OH⁸⁺ at a bond length of 1.5, lowest δ state: a moment bootstrap for the energy, and which identities to add

An electron moves around two fixed nuclei on the z axis: A, of charge 8, at z = −0.75, and B, of charge 1, at z = 0.75. Its distances are a from A and b from B. E is the lowest level with angular momentum 2 about the z axis. In atomic units, without the constant Coulomb energy between A and B,
  H = −∇²/2 + V, with V = −8/a − 1/b.
A large variational calculation gives E ≈ −4.10237 (computed), and the continuum for this symmetry starts at 0. The task is to prove a lower bound without a basis set.

The configurations are |a − b| ≤ 1.5 ≤ a + b. Let c = (a² + b² − 2.25)/(2ab), the cosine of the angle between the directions to A and B. The lowest state is unique and has no nodes beyond those that its symmetry forces, so it is χ times a function of a and b, where χ = (x + iy)². As ∇²χ = 0, ∇²(χf) = χΔf, where Δf = ∇²f + 2∇χ·∇f/χ. Then
  |∇a|² = 1, |∇b|² = 1, ∇a·∇b = c, Δa = 6/a, Δb = 6/b.

Let ψ be the lowest state, ⟨X⟩ the mean of X with weight |ψ|², and g = ∇ ln(ψ/χ). For any function f, ⟨f(H − E)⟩ = 0, which after integrating by parts reads
  ⟨f|g|²/2 + f(V − E) − Δf/4⟩ = 0.
For any vector field Y, integrating by parts gives
  ⟨Y·g + div Y/2⟩ = 0,
where div includes the weight |χ|², so that div(h∇v) = ∇h·∇v + hΔv. Here Y and ∇f must stay bounded near the charges, have no jumps, and grow at most like a power, so that no boundary term is left. The bootstrap keeps a few of these identities, forgets that they come from a wave function, and allows any probability distribution of the configuration and of g that satisfies them. The bound is the lowest energy of any allowed distribution. An identity that this distribution already satisfies can't improve it alone. One that it violates may not either, if other distributions tie with it. To prove a bound, add the identities with multipliers, so that f and Y become sums. Completing the square in g gives
  ⟨f(V − E) − Δf/4 + div Y/2 − |Y|²/(2f)⟩ ≤ 0, provided that f ≥ 0.
So if the function in these brackets is nowhere negative with E₀ in place of E, then (E − E₀)⟨f⟩ ≥ 0, and E ≥ E₀. “Proved” means that this was verified rigorously for all configurations by Bernstein subdivision. Proved bounds are rounded down, and the gaps and their percentages come from the bounds and E as printed. Limits are for ε → 0⁺, and a vanishing probability can still add to a mean that is large there. The distributions are rounded, so they meet even the kept identities only to within about 3% of their terms.

Each round scans a list of 21 simple identities for single additions, taking each f with its matching Y. It also looks for groups, by adding all the identities up to some degree and, if they gain, dropping the least useful in turn. It sets aside additions that gain too little, are numerically doubtful, or would bring more than 6 new identities or 17 in all. Of the rest it keeps the one with the largest estimate of ln(old gap/new gap)/(n + 1), even if another has a better bound. Here n is the number of identities added, and the gap is to the computed E. Any other additions shown are picked afterwards, and only if their bounds are worse and don't nearly tie. The tests on the distributions also come afterwards, and play no part in the choice.

Start with (1), (2) and (3):
  (1) f = 1: ⟨|g|²⟩/2 − 8⟨1/a⟩ − ⟨1/b⟩ − E = 0.
  (2) Y = ∇a: ⟨∇a·g⟩ + 3⟨1/a⟩ = 0.
  (3) Y = ∇b: ⟨∇b·g⟩ + 3⟨1/b⟩ = 0.
With f = 1 and Y = 2.667∇a + 0.334∇b, E ≥ −4.51 is proved, which leaves a gap of 0.41 to the computed E.
The allowed distribution with the lowest energy is about this one (computed), which no wave function has:
  probability 1 at a = 2, b = 3.5 (on the axis, on the side of A), with g = −2.67∇a − 0.33∇b
  probability 0.71ε at a = 1.5 + ε, b = ε (at B), with g = −2.67∇a − 0.33∇b
  probability 0.5ε at a = ε, b = 1.5 + ε (at A), with g = −2.67∇a − 0.33∇b

Round 1. Some of the candidate identities, tested on this distribution with E = −4.51:
  (4) f = a: ⟨a|g|²⟩/2 − 3⟨1/a⟩/2 − 8 − ⟨a/b⟩ − E⟨a⟩ = 0.
    Here the left side is 9.00 − 1.50 − 8.00 − 1.64 + 9.02 ≈ 6.88.
  (5) Y = a∇a: ⟨a∇a·g⟩ + 7/2 = 0.
    Here the left side is −6.00 + 3.50 ≈ −2.50.
  (6) Y = a∇b: ⟨a∇b·g⟩ + 3⟨a/b⟩ + ⟨c⟩/2 = 0.
    Here the left side is −6.00 + 4.91 + 0.50 ≈ −0.59.
  (7) f = b: ⟨b|g|²⟩/2 − 3⟨1/b⟩/2 − 1 − 8⟨b/a⟩ − E⟨b⟩ = 0.
    Here the left side is 15.8 − 1.5 − 1.0 − 20.0 + 15.8 ≈ 9.1.
  (8) Y = b∇a: ⟨b∇a·g⟩ + 3⟨b/a⟩ + ⟨c⟩/2 = 0.
    Here the left side is −10.5 + 7.5 + 0.5 ≈ −2.5.
  (9) Y = b∇b: ⟨b∇b·g⟩ + 7/2 = 0.
    Here the left side is −10.5 + 3.5 ≈ −7.0.
Adding identities to those kept so far would give (computed):
  (4), (5) and (6): E ≥ −4.31
  (7), (8) and (9): E ≥ −4.31
  (5), (7) and (8): E ≥ −4.13
Keep (5), (7) and (8). Leaving one of them out would give, for example (computed):
  (5) and (7) alone: no gain (meaning under about 1% of what is left to gain)
  (7) and (8) alone: E ≥ −4.33
With f = 1 + 1.346b and Y = (2.057 − 0.14a + 4b)∇a + 1.16∇b, E ≥ −4.13 is proved, which leaves a gap of 0.028.
The allowed distribution with the lowest energy is about this one (computed), which no wave function has:
  probability 0.781 at a = 0.92, b = 1.69 (on the side of A), with g = −2.65∇a − 0.35∇b
  probability 0.12 at a = 2.4, b = 3.9 (on the axis, on the side of A), with g = −2.77∇a − 0.19∇b
  probability 0.099 at a = 2.24, b = 0.74 (on the axis, on the side of B), with g = −2.36∇a − 0.58∇b

Round 2. Some of the candidate identities, tested on this distribution with E = −4.13:
  (4) as above.
    Here the left side is 5.10 − 1.41 − 8.00 − 0.80 + 5.07 ≈ −0.04.
  (9) as above.
    Here the left side is −3.70 + 3.50 ≈ −0.20.
  (6) as above.
    Here the left side is −2.65 + 2.40 + 0.29 ≈ 0.04.
Adding identities to those kept so far would give (computed):
  (4): E ≥ −4.1223
  (9): E ≥ −4.1267
  (6): E ≥ −4.1274
Keep (4). With f = 1 − 0.23a + 0.683b and Y = (2.307 − 0.7a + 2b)∇a + 0.624∇b, E ≥ −4.1227 is proved, which leaves a gap of 0.020.
The allowed distribution with the lowest energy is about this one (computed), which no wave function has:
  probability 0.79 at a = 1, b = 1.92 (on the side of A), with g = −2.62∇a − 0.3∇b
  probability 0.21 at a = 1.56, b = 1.03 (on the side of B), with g = −2.44∇a − 0.46∇b
  probability 0.15ε at a = 1/ε, b = 1/ε + 1.5 (far away, on the axis, on the side of A), with g = −2.87∇a

Round 3. Some of the candidate identities, tested on this distribution with E = −4.1227:
  (10) f = b²: ⟨b²|g|²⟩/2 − 7/2 − 8⟨b²/a⟩ − ⟨b⟩ − E⟨b²⟩ = 0.
    Here the left side tends to +∞.
  (11) Y = b²∇a: ⟨b²∇a·g⟩ + 3⟨b²/a⟩ + ⟨bc⟩ = 0.
    Here the left side tends to −∞.
  (12) Y = b²∇b: ⟨b²∇b·g⟩ + 4⟨b⟩ = 0.
    Here the left side tends to −∞.
  (13) f = a²: ⟨a²|g|²⟩/2 − 7/2 − ⟨a²/b⟩ − 8⟨a⟩ − E⟨a²⟩ = 0.
    Here the left side tends to +∞.
  (14) Y = a²∇a: ⟨a²∇a·g⟩ + 4⟨a⟩ = 0.
    Here the left side tends to −∞.
  (15) Y = a²∇b: ⟨a²∇b·g⟩ + 3⟨a²/b⟩ + ⟨ac⟩ = 0.
    Here the left side tends to −∞.
  (6) as above.
    Here the left side is −2.44 + 2.19 + 0.29 ≈ 0.04.
  (9) as above.
    Here the left side is −3.71 + 3.50 ≈ −0.21.
Adding identities to those kept so far would give (computed):
  (10), (11) and (12): E ≥ −4.1113
  (13), (14) and (15): E ≥ −4.1161
  (6): E ≥ −4.1211
  (9): E ≥ −4.1211
Keep (10), (11) and (12). Leaving one of them out would give, for example (computed):
  (10) and (11) alone: E ≥ −4.1116
  (10) and (12) alone: E ≥ −4.1119
With f = 1 − 0.24a + 0.29b + 0.025b² and Y = (2.321 − 0.685a + 0.95b + 0.05b²)∇a + (0.3635 + 0.004b²)∇b, E ≥ −4.1116 is proved, which leaves a gap of 0.0092.
The allowed distribution with the lowest energy is about this one (computed), which no wave function has:
  probability 0.581 at a = 0.88, b = 1.66 (on the side of A), with g = −2.56∇a − 0.28∇b
  probability 0.32 at a = 2.04, b = 2.39 (on the side of A), with g = −2.58∇a − 0.29∇b
  probability 0.068 at a = 0.98, b = 2.48 (on the axis, on the side of A), with g = −2.63∇a − 0.24∇b
  probability 0.031 at a = 1.5, b = 0.4 (on the side of B), with g = −2.21∇a − 0.48∇b

Round 4. Some of the candidate identities, tested on this distribution with E = −4.1116:
  (9) as above.
    Here the left side is −3.61 + 3.50 ≈ −0.11.
  (13) as above.
    Here the left side is 7.4 − 3.5 − 1.0 − 10.2 + 7.9 ≈ 0.6.
  (14) as above.
    Here the left side is −5.29 + 5.11 ≈ −0.18.
  (15) as above.
    Here the left side is −3.94 + 3.09 + 0.81 ≈ −0.04.
Adding identities to those kept so far would give (computed):
  (9): E ≥ −4.1086
  (13), (14) and (15): E ≥ −4.1111
Keep (9). With f = 1 − 0.21a + 0.207b + 0.003b² and Y = (2.3233 − 0.598a + 0.75b − 0.018b²)∇a + (0.3425 − 0.06b + 0.01b²)∇b, E ≥ −4.1087 is proved, which leaves a gap of 0.0063.
The allowed distribution with the lowest energy is about this one (computed), which no wave function has:
  probability 0.605 at a = 0.98, b = 1.61 (on the side of A), with g = −2.55∇a − 0.24∇b
  probability 0.26 at a = 1.97, b = 2.24 (on the side of A), with g = −2.57∇a − 0.24∇b
  probability 0.12 at a = 1.36, b = 2.86 (on the axis, on the side of A), with g = −2.64∇a − 0.19∇b
  probability 0.013 at a = 1.86, b = 0.36 (on the axis, on the side of B), with g = −2.16∇a − 0.47∇b
  probability 0.002 at a = 0.03, b = 1.53 (on the axis, on the side of A), with g = −2.59∇a − 0.21∇b

Round 5. Some of the candidate identities, tested on this distribution with E = −4.1087:
  (6) as above.
    Here the left side is −2.41 + 2.16 + 0.29 ≈ 0.04.
  (16) f = ab: ⟨ab|g|²⟩/2 − 3⟨a/b⟩/2 − 3⟨b/a⟩/2 − ⟨a⟩ − 8⟨b⟩ − ⟨c⟩/2 − E⟨ab⟩ = 0.
    Here the left side is 9.6 − 1.1 − 2.5 − 1.3 − 15.3 − 0.3 + 10.6 ≈ −0.3.
  (17) Y = ab∇a: ⟨ab∇a·g⟩ + 7⟨b⟩/2 + ⟨ac⟩/2 = 0.
    Here the left side is −7.03 + 6.68 + 0.41 ≈ 0.06.
  (15) as above.
    Here the left side is −3.69 + 3.04 + 0.82 ≈ 0.17.
  (13) as above.
    Here the left side is 6.9 − 3.5 − 1.0 − 10.3 + 7.6 ≈ −0.3.
  (14) as above.
    Here the left side is −5.06 + 5.17 ≈ 0.11.
  (18) Y = ab∇b: ⟨ab∇b·g⟩ + 7⟨a⟩/2 + ⟨bc⟩/2 = 0.
    Here the left side is −5.07 + 4.52 + 0.60 ≈ 0.05.
Adding identities to those kept so far would give (computed):
  (6): no gain
  (15): E ≥ −4.1085
  (13), (14) and (15): E ≥ −4.1078
  (6), (14), (16) and (17): E ≥ −4.1041
  (16), (17) and (18): E ≥ −4.1070
Keep (6), (14), (16) and (17). Leaving one of them out would give, for example (computed):
  (6), (16) and (17) alone: E ≥ −4.1048
  (6), (14) and (16) alone: E ≥ −4.1072
With f = 1 − 0.194a + 0.25715b + 0.101ab − 0.097b² and Y = (2.40631 − 0.5866a + 0.9b − 0.013a² + 0.3ab − 0.293b²)∇a + (0.31097 + 0.107a − 0.148b + 0.001b²)∇b, E ≥ −4.10417 is proved, which leaves a gap of 0.0018.
The allowed distribution with the lowest energy is left out, because once rounded it would make an addition that gains look useless.

Round 6. Some of the candidate identities:
  (19) f = a²b: ⟨a²b|g|²⟩/2 − 3⟨a²/b⟩/2 − 7⟨b⟩/2 − ⟨a²⟩ − 8⟨ab⟩ − ⟨ac⟩ − E⟨a²b⟩ = 0.
  (20) Y = a²b∇a: ⟨a²b∇a·g⟩ + 4⟨ab⟩ + ⟨a²c⟩/2 = 0.
  (21) Y = a²b∇b: ⟨a²b∇b·g⟩ + 7⟨a²⟩/2 + ⟨abc⟩ = 0.
Adding identities to those kept so far would give (computed):
  (15): E ≥ −4.10407
  (13): E ≥ −4.10382
  (19), (20) and (21): no gain
  (18): no gain
Keep (13). With f = 1 − 0.117a + 0.1384b − 0.04a² + 0.117ab − 0.074b² and Y = (2.52142 − 0.4a + 0.526b − 0.128a² + 0.34ab − 0.222b²)∇a + (0.2057 + 0.144a − 0.124b + 0.002b²)∇b, E ≥ −4.10387 is proved, which leaves a gap of 0.0015.
One more round was tried, but did not end in a better proved bound.

With 16 identities, the gap is 0.37% of the first one, and 0.037% of the binding energy.